³⁶Cl in the s1/2–d3/2 shell model with pairing and quadrupole forces, spin 0

³⁶Cl is modelled as three protons and five neutrons outside an inert ²⁸Si core, in the finite basis of the orbits 1s1/2 and 0d3/2 at ε = 0 and 1.3 MeV. They interact only through isovector pairing of time-reversed states, with G = 0.4 MeV (so that a J = 0 pair in one orbit gains (j + ½)G), and the force −0.12 MeV·(r₁r₂/b²)² P₂(cos θ₁₂) between distinct nucleons, for oscillator orbitals of length b. Bound E, the lowest of the 4 levels with spin I = 0.

Bounds are rounded outwards (lower ones down, upper ones up). Gaps come from the printed numbers, and each set of other percentages is rounded to sum to 100%.

Diagonal elements of the interaction V, in MeV:
s1/2–s1/2, J = 0, 1: −0.40, 0
s1/2–d3/2, J = 1, 2: −0.24, −0.05 (T = 0) and 0.24, 0.05 (T = 1)
d3/2–d3/2, J = 0…3: −1.09, −0.06, 0.18, −0.06
Between J = 0 pairs in s1/2, d3/2, V ≈ [−0.40, −0.91; −0.91, −1.09].

Average over all determinants of protons (s1/2)² (d3/2)¹, neutrons (s1/2)² (d3/2)³. Pair counts times means of the unrounded V, isospin 0 then 1, are 3·0 + 3·(−0.4000) for s1/2–s1/2, 4·(−0.1200) + 12·0.1200 for s1/2–d3/2 and 1.875·(−0.0588) + 4.125·(−0.0353) for d3/2–d3/2. With Σε = 5.2, this centroid, taken without regard to spin, is 4.70.

H is the sum over 28 pairs of V + (ε₁ + ε₂)/7, whose lowest eigenvalues, with their (J, T), are at least −1.481 (0, 1), −0.278 (1, 0), −0.009 (1, 0) and 0.137 (2, 0). So E ≥ 28·(−1.481) ≥ −41.47. By Yang's bound one pair state holds at most 8·6/(2·12) = 2 pairs, so filling the multiplets gives E ≥ 6·(−1.481) + 6·(−0.278) + 6·(−0.009) + 10·0.137 ≥ −9.24.

Minimizing ⟨H⟩ over two-body density matrices that obey necessary conditions gives a lower bound. Coupled to good angular momentum, the matrix has 15 entries, with ⟨I²⟩ = 0 and ⟨T²⟩ ≥ 2. D, Q and G require ⟨O†O⟩ ≥ 0 for O = aa, a†a† and a†a, and T1 and T2 require ⟨O†O + OO†⟩ ≥ 0 for a†a†a† and a†a†a, in blocks labelled by the rank and isospin of O. Where a row's optimum clearly violates a block not yet imposed, one is named. The last row gives up isospin averaging, to fix exactly Z = 3 valence protons.
conditions | blocks, largest size | E ≥ | gap | violated eigenvalue | time
D | 6, 3 | −21.55 | 1508% | G(1, 0): −6.0 | 20 ms
DQ | 12, 3 | −0.65 | 293% | G(1, 0): −0.49 | 30 ms
DG | 14, 4 | 2.04 | 137% | Q(1, 0): −0.12 | 40 ms
DQG | 20, 4 | 2.26 | 124% | T2(3/2, 1/2): −0.025 | 40 ms
+T1 | 27, 5 | 2.26 | 124% | T2(3/2, 1/2): −0.025 | 60 ms
+T2 | 36, 17 | 2.42 | 115% | – | 0.1 s
+sharp Z | 40, 33 | 4.26 | 7.6% | – | 0.3 s
From above, diagonalization (28 states, 30 ms) gives 4.39. So 4.26 ≤ E ≤ 4.39 MeV, with the lower bound from the +sharp Z row, whose own certificate isn't printed. Gaps to that upper bound are shares of 1.72 MeV, the depth of V's lowest eigenvalue.

In the trial state, the DQG certificate's squares make up its gap of 2.13 MeV (T² 95%, Q 3%, G 2%). Of its 8 G blocks, these matter most. Listed, from unrounded values, are the lowest eigenvalue at the DQ optimum, the MeV lost if the block is dropped, its squares' value in the trial state, and the main transitions in its leading square (where that is well determined).
block | eigenvalue | loss | value | transitions
(3, 0) | −0.24 | 0.81 | 0 | 100% d3/2→d3/2
(1, 0) | −0.49 | 0.55 | 0.02 | –
(2, 0) | −0.37 | 0.076 | 0.02 | 82% d3/2→s1/2, 18% s1/2→d3/2

The orbits' occupations (uncertified), and the number of pairs in the fullest J = 0 isotriplet:
optimum | s1/2 | d3/2 | pairs
DQ | 3.02 | 4.98 | 5.05
DQG | 3.66 | 4.34 | 3.04
+T1 | 3.66 | 4.34 | 3.04
+T2 | 3.71 | 4.29 | 2.96
diagonalization | 3.73 | 4.27 | 2.80

The lowest level of each of these spins, with the same H, has these two lower bounds and upper bound:
I | DQG | +T2, proton number fixed exactly | E ≤
0 | 2.26 | 4.26 | 4.39
1 | 2.42 | 3.86 | 4.60
2 | 2.79 | 3.91 | 3.99
3 | 3.86 | 4.71 | 4.74
4 | 5.97 | 6.63 | 6.64
These figures can't order I = 1 against I = 2. Above the I = 2 level, I = 0 lies at 0.27 to 0.48, I = 3 lies at 0.72 to 0.83 and I = 4 lies at 2.64 to 2.73 MeV.